Ten s and d bosons between the U(5) and SU(3) limits: the lowest L = 6 level

In the interacting boson model of a nucleus, ten bosons occupy one s and five d states. With n_d the number of d bosons, d̃_m = (−1)^m d_(−m) and T_k = [d† × d̃] coupled to rank k,
H = 50 n_d − Q·Q, Q = d†s + s†d̃ − (√7/2) T₂,
in units of the quadrupole strength. Bound E, the lowest energy with angular momentum L = 6.

After allowing for any numerical error, bounds are rounded outwards (lower ones down, upper ones up), and gaps come from the printed numbers. In the pair matrices, diagonal elements are rounded down, and the others away from zero.

Q is a generator of SU(3), and Q·Q = C/2 − 3L(L + 1)/8, with the Casimir C = λ² + μ² + λμ + 3λ + 3μ. So at L = 6, H = f − 0.5 C, with f = 50 n_d + 15.75, and E is at least the sum of the parts' minima. This L needs n_d ≥ 3, so f ≥ 165.75. With C ≤ 20·23 (at λ = 20, μ = 0), E ≥ 165.75 − 230 ≥ −64.25.

H is also a sum over 45 pairs, once one-body terms are shared among 9 partners. On the pair states (s², d²) of spin 0, (sd, d²) of spin 2 and d² of spin 4, the pair Hamiltonian, rounded so that its lowest eigenvalues can only fall, is [−1.1112, −4.4722; −4.4722, 7], [2.6944, 3.7417; 3.7417, 11.25] and 9.5, with lowest eigenvalues ≥ −3.0929, 1.2889 and 9.5. So E ≥ 45·(−3.0929) ≥ −139.19. Fixing ⟨L·L⟩ = 42 gives −38.79. That optimum is no state, since its unrounded moments give ⟨|d†s − s†d̃|²⟩ ≈ −24 and ⟨T₃·T₃⟩ ≈ −0.59.

Squares of one-body operators can't be negative, so they can be subtracted from H first, as can any multiple of L·L − 42, which vanishes in this sector. The best choice, rounded, is O₁†·O₁ + 1.12 (L·L − 42), with O₁ = −0.4 d†s + 1.5 s†d̃ + 0.1 (√7/2) T₂. The pair matrices become [−0.2436, −1.7889; −1.7889, 19.4531], [0.2422, 3.5359; 3.5359, 17.0256] and −0.4219, with lowest eigenvalues ≥ −0.4048, −0.4724 and −0.4219. So E ≥ 45·(−0.4724) ≥ −21.26. Unrounded, the bound is −18.33. Reoptimized, it falls to −38.33 without the squares of rank 2, while any other one kind can be left out to these digits.

The lowest L = 6 states of the three symmetry limits, and diagonalization (122 states), give upper bounds. The relaxations' moments are uncertified.
source | bound on E | ⟨n_d⟩ | ⟨n_d²⟩ | ⟨Q·Q⟩
U(5) vibrator | ≤ 61.76 | 3.00 | 9.00 | 88.25
O(6) γ-soft rotor | ≤ 101.85 | 4.91 | 26.18 | 143.61
SU(3) rotor | ≤ 119.97 | 6.68 | 46.75 | 214.25
diagonalization | ≤ 32.60 | 3.66 | 14.32 | 150.53
with squares (30 ms) | ≥ −18.33 | 1.41 | 11.40 | 88.76
pairs and L·L (20 ms) | ≥ −38.79 | 1.72 | 17.22 | 124.87
So −18.33 ≤ E ≤ 32.60, with the lower bound from the unrounded squares, which aren't printed. Relative to the quadrupole energy 150.53, the gaps are 64% for the separate Casimirs, 47% for pairs with ⟨L·L⟩ fixed and 34% with squares. Those last two fix only the mean of L·L, and mixing 1/10 of the true L = 20 level into the L = 0 one meets that at the energy (1/10)·427.50 + (9/10)·(−64.11) ≈ −14.95, which no positivity condition could exclude.

Two lower bounds and the upper bound, for even L up to 8:
L | Casimirs | with squares | E ≤
0 | −230.00 | −64.68 | −64.11
2 | −177.75 | −58.26 | −36.35
4 | −122.50 | −42.87 | −4.44
6 | −64.25 | −18.33 | 32.60
8 | −3.00 | 15.32 | 74.77
E(2) − E(0) lies between 5.85 and 28.33, and the ratio [E(4) − E(0)]/[E(2) − E(0)] between 0.76 and 10.20.